Order of two Bloch levels at M in a tetragonal lattice with space group P4

A particle in the infinite continuum has H = −∇² + V, with

V = −0.6 C₁ + 0.8 C₂ + 0.5 C₃ − 0.4 C₄
C₁ = cos x + cos y
C₂ = cos z
C₃ = cos x sin z + cos y sin z
C₄ = cos(2x + y) + cos(x − 2y)

The coordinates are the phases bᵢ·r of the cell's reciprocal basis, so ∇² = ∂x² + ∂y² + 1.5∂z², with energies in units of ħ²b₁²/2m. Reciprocal vectors G = (h, j, l) have integer entries, and |G|² = h² + j² + 1.5l².

At Bloch vector k = (1/2, 1/2, 0), sector A is even under (x, y, z) → (−y, x, z). Sector B is odd under (−y, x, z). Bound their lowest levels, E_A and E_B, and Δ = E_B − E_A.

Bounds are rounded outwards (lower ones down, upper ones up), and each term in a sum's upper bound is rounded up. Percentages, and bounds on Δ for this V, come from the printed numbers.

Term by term V ≥ −(0.6×2 + 0.8×1 + 0.5×2 + 0.4×2) = −3.8, and subdividing the cell proves V ≥ v = −3.29.

Sector A has symmetrized waves of kinetic energy 0.5, 2, 2, …, of which ten are needed.

function | kinetic energy t | mean square
f₁ = cos(x/2) cos(y/2) | 0.5 | 1/4
f₂ = cos(x/2) cos(y/2) cos z | 2 | 1/8
f₃ = cos(x/2) cos(y/2) sin z | 2 | 1/8
f₄ = cos(3x/2 + y/2) + cos(x/2 − 3y/2) | 2.5 | 1
f₅ = cos(3x/2 − y/2) + cos(x/2 + 3y/2) | 2.5 | 1
f₆ = cos(3x/2 + y/2) sin z + cos(x/2 − 3y/2) sin z | 4 | 1/2
f₇ = cos(3x/2 − y/2) sin z + cos(x/2 + 3y/2) sin z | 4 | 1/2
f₈ = cos(3x/2) cos(3y/2) | 4.5 | 1/4
f₉ = cos(5x/2 + y/2) + cos(x/2 − 5y/2) | 6.5 | 1
f₁₀ = cos(5x/2 + 3y/2) + cos(3x/2 − 5y/2) | 8.5 | 1

C₁f₁ = f₁ + (1/4) f₄ + (1/4) f₅
C₂f₁ = f₂
C₃f₁ = f₃ + (1/4) f₆ + (1/4) f₇
C₄f₁ = (1/4) f₄ + (1/2) f₈ + (1/4) f₉ + (1/4) f₁₀
Vf₁ = −0.6 f₁ + 0.8 f₂ + 0.5 f₃ − 0.25 f₄ − 0.15 f₅ + 0.125 f₆ + 0.125 f₇ − 0.2 f₈ − 0.1 f₉ − 0.1 f₁₀

So f₁ has energy θ = 0.5 − 0.6 = −0.1, and squared couplings (after normalization) w₂ = 0.8²/2 = 0.32, w₃ = 0.5²/2 = 0.125, w₄ = 0.25²×4 = 0.25, w₅ = 0.15²×4 = 0.09, w₆ = 0.125²×2 = 0.03125, w₇ = 0.125²×2 = 0.03125, w₈ = 0.2² = 0.04, w₉ = 0.1²×4 = 0.04 and w₁₀ = 0.1²×4 = 0.04. W = V − v is nonnegative with mean 2.69 in f₁, so Cauchy–Schwarz gives W ≥ |Wf₁⟩⟨Wf₁|/⟨f₁, Wf₁⟩ (Aronszajn). This rank-one term lifts the lowest level of −∇² + v from −2.79 to at least E, for any E between that and the next level, −1.29, at which Σ w/(t + v − E) ≤ 2.69²/(E + 2.79) − 2.69. At E = −1.49 the left side is 0.445/0.2 + 0.34/0.7 + 0.0625/2.2 + 0.04/2.7 + 0.04/4.7 + 0.04/6.7 ≤ 2.225 + 0.486 + 0.029 + 0.015 + 0.009 + 0.006 = 2.770 and the right is at least 2.876, so E_A ≥ −1.49. V averages −0.6 in f₂, so f₁ + u f₂ has energy (−0.1 + 0.8 u + 0.7 u²)/(1 + 0.5 u²), and u = −0.47 gives E_A ≤ −0.28.

Sector B starts at t = 0.5, 2, 2, …, of which ten are needed.

function | t | mean square
g₁ = sin(x/2) sin(y/2) | 0.5 | 1/4
g₂ = sin(x/2) sin(y/2) cos z | 2 | 1/8
g₃ = sin(x/2) sin(y/2) sin z | 2 | 1/8
g₄ = cos(3x/2 + y/2) − cos(x/2 − 3y/2) | 2.5 | 1
g₅ = cos(3x/2 − y/2) − cos(x/2 + 3y/2) | 2.5 | 1
g₆ = cos(3x/2 + y/2) sin z − cos(x/2 − 3y/2) sin z | 4 | 1/2
g₇ = cos(3x/2 − y/2) sin z − cos(x/2 + 3y/2) sin z | 4 | 1/2
g₈ = sin(3x/2) sin(3y/2) | 4.5 | 1/4
g₉ = cos(5x/2 + y/2) − cos(x/2 − 5y/2) | 6.5 | 1
g₁₀ = cos(5x/2 + 3y/2) − cos(3x/2 − 5y/2) | 8.5 | 1

C₁g₁ = −g₁ − (1/4) g₄ + (1/4) g₅
C₂g₁ = g₂
C₃g₁ = −g₃ − (1/4) g₆ + (1/4) g₇
C₄g₁ = −(1/4) g₄ − (1/2) g₈ + (1/4) g₉ − (1/4) g₁₀
Vg₁ = 0.6 g₁ + 0.8 g₂ − 0.5 g₃ + 0.25 g₄ − 0.15 g₅ − 0.125 g₆ + 0.125 g₇ + 0.2 g₈ − 0.1 g₉ + 0.1 g₁₀

Here θ = 0.5 + 0.6 = 1.1, and w₂ = 0.8²/2 = 0.32, w₃ = 0.5²/2 = 0.125, w₄ = 0.25²×4 = 0.25, w₅ = 0.15²×4 = 0.09, w₆ = 0.125²×2 = 0.03125, w₇ = 0.125²×2 = 0.03125, w₈ = 0.2² = 0.04, w₉ = 0.1²×4 = 0.04 and w₁₀ = 0.1²×4 = 0.04. Now W has mean 3.89, and E = −1.37 lies between −2.79 and −1.29. The sum is 0.445/0.08 + 0.34/0.58 + 0.0625/2.08 + 0.04/2.58 + 0.04/4.58 + 0.04/6.58 ≤ 5.563 + 0.587 + 0.031 + 0.016 + 0.009 + 0.007 = 6.213, against 3.89²/1.42 − 3.89 ≥ 6.766, so E_B ≥ −1.37. V averages 0.6 in g₂, so g₁ + u g₂ has energy (1.1 + 0.8 u + 1.3 u²)/(1 + 0.5 u²), and u = −0.47 gives E_B ≤ 0.92.

So far −1.09 ≤ Δ ≤ 2.41, which leaves the order open. Now let P project on a sector's n functions of least kinetic energy, listed above or not. Ritz's upper bound ignores the rest. Schur's lower bound keeps the couplings to them, but lowers V to −3.29 among them. Aronszajn's lowers W = V + 3.29 ≥ 0 to WP(PWP)⁻¹PW, and also bounds the second level, which Temple's inequality needs.

sector | n | Ritz (upper) | Schur | Aronszajn | Temple | (upper − best lower)/splitting | time
A | 1 | −0.10 | −1.68 | −1.49 | no bound | 109% | 7 ms
A | 3 | −0.35 | −1.26 | −1.13 | no bound | 61% | 5 ms
A | 9 | −0.548 | −0.652 | −0.638 | −0.740 | 7.0% | 5 ms
A | 20 | −0.592 | −0.607 | −0.606 | −0.645 | 1.1% | 6 ms
A | 47 | −0.60198 | −0.60236 | −0.60235 | −0.60470 | 0.029% | 12 ms
A | 106 | −0.6022914 | −0.6022933 | −0.6022933 | −0.6023168 | 0.00015% | 34 ms
B | 1 | 1.10 | −1.51 | −1.37 | no bound | 193% | 14 ms
B | 3 | 0.85 | −0.98 | −0.88 | no bound | 135% | 4 ms
B | 9 | 0.693 | 0.649 | 0.650 | 0.454 | 3.4% | 7 ms
B | 20 | 0.6813 | 0.6714 | 0.6715 | 0.6473 | 0.77% | 5 ms
B | 47 | 0.67545 | 0.67510 | 0.67511 | 0.67286 | 0.027% | 32 ms
B | 106 | 0.6751838 | 0.6751826 | 0.6751826 | 0.6751655 | 9.4×10⁻⁵% | 45 ms

Hence 1.2774740 ≤ Δ ≤ 1.2774771, and A is lower. Among all the levels at this k (uncertified), E_A is band 1 and E_B is band 4.

First-order perturbation theory gives Δ = 1.2. Second order gives −0.1 − 0.445/1.5 − 0.34/2 − 0.0625/3.5 − 0.04/4 − 0.04/6 − 0.04/8 ≈ −0.6062 for A, which is provably too low, by about 0.31% of |Δ|. For B it gives 1.1 − 0.445/1.5 − 0.34/2 − 0.0625/3.5 − 0.04/4 − 0.04/6 − 0.04/8 ≈ 0.5938, which is provably too low, by about 6.4% of |Δ|.

With λV in place of V, second order predicts Δ ≈ 1.2 λ.

λ | predicted | certified Δ
−1 | −1.20 | [−1.28, −1.27]
0.25 | 0.300 | [0.301, 0.302]
0.5 | 0.600 | [0.612, 0.613]
1 | 1.20 | [1.27, 1.28]
2 | 2.40 | [2.70, 2.71]
4 | 4.80 | [5.47, 5.48]